From density inequalities to an energy bound: W³⁷⁺

W³⁷⁺ (rubidium-like tungsten) has 37 electrons and a fixed nucleus, with H = Σᵢ(−½∇ᵢ² − 74/rᵢ) + W (continuum, nonrelativistic, atomic units), where W sums 1/rᵢⱼ over 666 pairs. A state with density ρ has kinetic energy T ≥ K∫ρ^(5/3) with K = 2.235 (Lieb–Thirring, with Frank, Hundertmark, Jex and Nam's constant), and ⟨W⟩ ≥ D(ρ) − C∫ρ^(4/3) with C = 1.68 (Lieb–Oxford), where D is the Hartree energy. Use them to bound W³⁷⁺'s lowest energy E.

Bounds are rounded outwards (lower ones down, upper ones up). Gaps and percentages come from the printed numbers.

The Hartree–Fock determinant [Kr] 4d ²D gives E ≤ −14478. It has T = 14479 against K∫ρ^(5/3) = 10695, and a repulsion 242 below its Hartree energy against the allowance C∫ρ^(4/3) = 524 (ρ spherically averaged). So Lieb–Thirring gives away 3784, or 26% of T, and Lieb–Oxford 282.

Without W, Lieb–Thirring gives E ≥ −1.471 × 74² × 37^(1/3) ≥ −26842, where the exact shells give −74²(2/2 + 8/8 + 18/18 + 9/32) ≥ −17969. To keep W, use D(ρ) ≥ ∫Vρ − D(σ), which drops D(ρ − σ) ≥ 0. Here σ is a sum of Gaussians of charges q and radii a, with the potential V = Σq erf(r/a)/r. Then E ≥ 37μ − D(σ) + ∫min[Kρ^(5/3) − Cρ^(4/3) − (74/r − V + μ)ρ], minimized over ρ at each point. With (q, a) = (0.47, 0.0044), (2.8, 0.021), (10.3, 0.065), (23.5, 0.18) and μ = −85, E ≥ −22476. That is still 4507 below the bare shells.

Instead, apply Lieb–Thirring only to a share ε of T, just to tame the concave term, and keep the rest exact. As f(ρ) = εKρ^(5/3) − Cρ^(4/3) ≥ −C²ρ/(4εK), that costs about εT + 37C²/(4εK) = 14479ε + 11.7/ε, which suggests ε ≈ 0.028. The full bound is best at ε = 0.028, which leaves 37 electrons in h = −0.486∇² − 74/r + V − C²/(0.112K), a shift of about 11.3. Then (q, a) = (1.3, 0.012), (5.5, 0.047), (17.3, 0.14), (12.9, 0.34) gives D(σ) ≤ 3408.74 (the unrounded sum of self-energies near 56.2, 257, 853, 195 and cross terms near 166, 181, 55.6, 727, 233, 685) and, per electron, the lower bounds 1s² −2452.33, 2s² −457.38, 2p⁶ −440.33, 3s² −154.84, 3p⁶ −147.26, 3d¹⁰ −133.46, 4s² −77.37, 4p⁶ −74.13, 4d −68.46, so E ≥ −11657.22 − 3408.74 ≥ −15066.

A better line under f is a tangent to its convex envelope g, taken at the local value of σ: f(ρ) ≥ g(σ) + g′(σ)(ρ − σ). For ε = 0.038, g = f above ρ = (C/(2εK))³ = 968, where the determinant has about 9.5 electrons. Now h = −0.481∇² − 74/r + V + g′(σ), with (q, a) = (0.17, 0.0061), (1.2, 0.014), (5.6, 0.049), (17.2, 0.14), (12.9, 0.34). The tables give its terms at a few radii (adding V's parts as rounded), and then its filled levels beside the unscreened ones.

r | σ | V | g′(σ)
0.01 | 65700 | 17 + 83 + 127 + 138 + 43 = 408 | 140
0.02 | 18600 | 8 + 57 + 122 + 138 + 43 = 368 | 40.0
0.05 | 4070 | 3 + 24 + 95 + 133 + 43 = 298 | 0.319
0.1 | 863 | 2 + 12 + 56 + 118 + 42 = 230 | −8.31
0.2 | 188 | 0.8 + 6.0 + 28.0 + 82.3 + 38.3 = 155.4 | −8.31
0.5 | 6.78 | 0.3 + 2.4 + 11.2 + 34.4 + 24.8 = 73.1 | −8.31
1 | 0.0103 | 0.2 + 1.2 + 5.6 + 17.2 + 12.9 = 37.1 | −8.31

subshell | electrons | −74²/(1.924n²) | determinant's orbital energy | level ≥
1s | 2 | −2846 | −2422 | −2390.31
2s | 2 | −712 | −452 | −450.58
2p | 6 | −712 | −435 | −435.89
3s | 2 | −316 | −149 | −151.62
3p | 6 | −316 | −141 | −144.68
3d | 10 | −316 | −127 | −131.74
4s | 2 | −178 | −68.3 | −74.46
4p | 6 | −178 | −64.6 | −71.43
4d | 1 | −178 | −59.1 | −65.99

With D(σ) ≤ 3420.78 (the unrounded sum of self-energies near 1.89, 41.0, 255, 843, 195 and cross terms near 15.1, 21.8, 23.5, 7.28, 149, 166, 51.3, 733, 237, 681) and ∫[σg′(σ) − g(σ)] ≤ 128.65, E ≥ −11429.33 − 3420.78 − 128.65 ≥ −14979. Other shares, with σ refitted, give:

ε | constant shift: E ≥ | tangent: E ≥ | gain
0.009 | −15666 | −15666 | none
0.02 | −15114 | −15087 | 27
0.08 | −15623 | −15092 | 531
0.2 | −17857 | −15593 | 2264

Evaluating each step in the determinant splits the gap (uncertified):

step | constant, ε = 0.028 | tangent, ε = 0.038
Lieb–Oxford | 282 | 282
Lieb–Thirring on εT | 106 | 144
replacing f by a line | 193 | 69
D(ρ − σ) | 1 | 1
the rest (orbital relaxation, mesh and rounding) | 6 | 5

The pointwise, constant and tangent bounds miss the determinant by 55%, 4.1% and 3.5% of its energy. In the last, Lieb–Oxford causes 56% of the gap. The bound −14979 closes 86% of the bare shells' gap. Onsager's smearing, which needs no share of T, gives the best bound, E ≥ −14706. The pointwise, constant and tangent bounds took 1, 2 and 9 seconds, but the constant one started from the σ of Onsager's bound, which took 6.